16 particles with the Riesz repulsion 1/r⁶ in a periodic 2D cell

16 identical classical particles lie in a periodic cell of area 16, which is a 60° rhombus. They and their images interact by v(r) = 1/r⁶. Enclose e₀, the least value of the energy per particle e.

Bounds, including the one on the difference from the infinite crystal, are rounded outwards (lower ones down, upper ones up). Gaps come from the printed bounds.

The edges are 4.298, 4.298, and the wave exp(2πik·x) with indices (n₁ n₂) has k² = q/13.856, where q = n₁² + n₂² − n₁n₂. Take Ewald's split v = s + w with s = ∫ exp(−τr²) τ² dτ/Γ(3) over τ > π, and let a hat denote the Fourier transform. Then e = b + ½ Σ s(r) + ½ Σ m ŵ(k). The first sum is over a particle's partners and images, averaged over particles, and the second over k ≠ 0, with m = |Σ exp(2πik·x)|²/256. The constant is b = [ŵ(0) − w(0)]/2 = 1.2919282. Both sums are nonnegative, so e₀ ≥ 1.291.

A Bravais lattice fits if its reciprocal basis has integer indices with determinant ±16. The best found are:
basis | q | first three r (partners) | ½ Σ s | ½ Σ m ŵ | e, at most
(4 0) (0 4) | 16, 16 | 1.075 (6), 1.861 (6), 2.149 (6) | 0.5805543 | 0.1981458 | 2.0706283
(1 4) (4 0) | 13, 16 | 0.969 (2), 1.075 (2), 1.231 (2) | 0.763 | 0.232 | 2.287
(2 −2) (3 5) | 12, 19 | 0.931 (2), 1.171 (4), 1.762 (4) | 0.905 | 0.254 | 2.451
(2 4) (4 0) | 12, 16 | 0.931 (2), 1.075 (2), 1.422 (4) | 0.9574 | 0.2655 | 2.515
None of 304 numerical descents beats the first.

Following Delsarte and Yudin, move a function g(x) = Σ g_k cos(2πk·x)/16 from the first sum to the second. Both stay nonnegative if g lies below s summed over images and g_k ≥ −ŵ(k), and the bound rises by [g₀ − g(0)]/2. Linear programs find g, and Taylor bounds on boxes prove the inequality. Gaps are relative to the 0.779 between b and the upper bound. Unused waves have g_k = 0, so their ½ Σ m ŵ is dropped, which is listed for the best trial on the same scale. The relaxed (dual) optimum can give an unused wave an impossible m ≤ −0.002, and the first with k² < 5.5 is named.
q up to | waves | lower bound | gap | dropped | violated | seconds
4 | 18 | 1.562 | 65% | 25% | m(3 2) = −0.23 | 0.1
9 | 36 | 1.871 | 26% | 25% | m(4 2) = −0.0044 | 0.04
13 | 54 | 1.872 | 25% | 25% | – | 0.1
31 | 120 | 2.0705615 | 0.0086% | under 0.1% | – | 0.09 (second of two passes)
43 | 162 | 2.0705620 | 0.0085% | under 0.1% | – | 0.06
67 | 252 | 2.0706263 | 0.00026% | under 0.1% | – | 0.08 (second of two passes)
So 2.0706263 ≤ e₀ ≤ 2.0706283. The smallest gaps also reflect the solver's tolerance, which tightens from row to row.

Some waves of the best certificate, with m averaged over those related by symmetry (uncertified; 0 means zero within the solvers' tolerance):
indices | number | q | k | ŵ | ŵ + g_k | m, relaxed | m, trial
(1 1) | 6 | 1 | 0.269 | 5.22 | 8.79 | 0 | 0
(2 1) | 6 | 3 | 0.465 | 2.65 | 4.53 | 0 | 0
(2 2) | 6 | 4 | 0.537 | 1.93 | 3.26 | 0 | 0
(3 2) | 12 | 7 | 0.711 | 0.787 | 1.04 | 0 | 0
(3 3) | 6 | 9 | 0.806 | 0.444 | 0.404 | 0 | 0
(4 2) | 6 | 12 | 0.931 | 0.193 | 0.0011 | 0 | 0
(4 3) | 12 | 13 | 0.969 | 0.147 | 0.00043 | 0 | 0
(4 4) | 6 | 16 | 1.075 | 0.0660 | 0 | 1 | 1
(5 3) | 12 | 19 | 1.171 | 0.0300 | 0.00071 | 0 | 0
(5 4) | 12 | 21 | 1.231 | 0.0179 | 0.00030 | 0 | 0

The infinite triangular crystal has e = 2.0706283. The trial matches that, and nothing in this cell is more than 2.0×10⁻⁶ lower.